Torsional levels of pyridine-3-thiol

Let φ be the C(also bonded to H and N)–C–S–H dihedral angle of pyridine-3-thiol (SMILES Sc1cccnc1). In cm⁻¹, on 2π-periodic functions,

H = −F d²/dφ² + V, F = 9.7, V = 233 − 54 cos φ − 157 cos 2φ − 19 cos 3φ − cos 4φ − 2 cos 5φ.

V was fitted to MP2/def2-TZVP energies along a relaxed scan (rms error 3 cm⁻¹), and F to the inverse reduced moment of inertia; the rounded numbers define H. Let E₀ < E₁ < … be the levels whose states are even in φ. Bound the ground level E₀ and the spacings above it, and find what they prove about the shape of pyridine-3-thiol. All claims are about this model, not about experiment.

Bounds, including derived ones, the tabulated min U and any figure marked "at least", are rounded outwards (lower ones down, upper ones up). Percentages come from the printed numbers.

Between 0° and 180°, V peaks at 91° (389.0). The well at 0° has V = 0.00 and V″ = 919.00, so its harmonic quantum is √(2·9.7·919.00) = 133.52 and its harmonic ground level 66.76. The well at 180° has V = 150.00 and V″ = 369.00, so its harmonic quantum is √(2·9.7·369.00) = 84.61 and its harmonic ground level 192.31.

For any S(φ), Barta's inequality with exp S gives E₀ ≥ min U, where U = V − 9.7(S″ + S′²). A cosine series S makes U a polynomial in cos φ, whose minimum is checked by Sturm's theorem.

S = 5.71 cos φ gives U ≈ 74.87 + 1.39 cos φ + 1.13 cos 2φ − 19.00 cos 3φ − 1.00 cos 4φ − 2.00 cos 5φ, with the minima 55.39 at 0° and 56.04 at 122°.

S = 5.2728 cos φ + 0.30534 cos 2φ gives a U with the minima 62.9934 at 0°, 62.9938 at 28° and 111 at 180°.

S = 5.80766 cos φ + 0.09017 cos 2φ + 0.03663 cos 3φ gives a U with the minima 63.0307 at 0°, 63.0306 at 27° and 63.0309 at 127°.

cosines in S | best min U found | distance to the upper bound 63.048243, relative to the zero-point energy 63.0 | time
1 | 55.3 | 12% | 90 ms
2 | 62.993 | 0.088% | 100 ms
3 | 63.030 | 0.029% | 200 ms
4 | 63.04796 | 0.00045% | 200 ms

Excited levels need another argument. Keep cos mφ for m ≤ M. Within the omitted waves H ≥ 9.7m², and only the first 5 of them couple back, so a finite matrix bounds every level from below. That floor passes E₁ only from m ≈ √(191.7/9.7) = 4.4. The upper ends are Ritz values, and the results after this table use M = 16. Rows that would repeat the one above are left out.

M | E₀ | E₁ | time
4 | [58.7, 66.9] | [187.6, 192.3] | 6 ms
6 | [62.94, 63.26] | [191.6703, 191.6792] | 7 ms
8 | [63.0466, 63.0538] | [191.674613, 191.674615] | 9 ms
10 | [63.048227, 63.048323] | [191.674613, 191.674614] | 10 ms
12 | [63.048242, 63.048244] | [191.674613, 191.674614] | 10 ms
14 | [63.048242, 63.048243] | [191.674613, 191.674614] | 10 ms

In this table Barta's bound with 4 cosines is passed at M = 10. The lowest harmonic level, 66.76, is too high by at least 3.7.

With E₁ in [191.674613, 191.674614], the spacing E₁ − E₀ is 128.62 to 128.63. The same truncation works in the other sector, where the bounds are subtracted before rounding. Among sin mφ, the lowest level is 118.09 to 118.10 above E₀. E₀ is about 326.0 below the lowest peak, at 91°.

Which levels belong to the well at 180°? A Ritz vector's residual, over the certified distance to the neighbouring levels, bounds the error in any probability (Davis–Kahan), here by 2×10⁻⁶. The weights from 91° to 180°, with its symmetric images, are:

level | energy | weight
E₀ | [63.048242, 63.048243] | ≤ 0.001
E₁ | [191.674613, 191.674614] | ≥ 0.999

So E₁ is the first of these levels to lie mostly in that range, and it is below the well's rim, 389.0. That conformer of pyridine-3-thiol is 128.62 to 128.63 cm⁻¹ above the ground level. Against the well at 0°, the minima alone would say 150.00, and the harmonic levels 125.55.

Gaps and ratios use the printed bounds unless stated. Intermediate decimals and uncertified values are each rounded from full precision, but the harmonic levels and the differences between wells use the printed ones.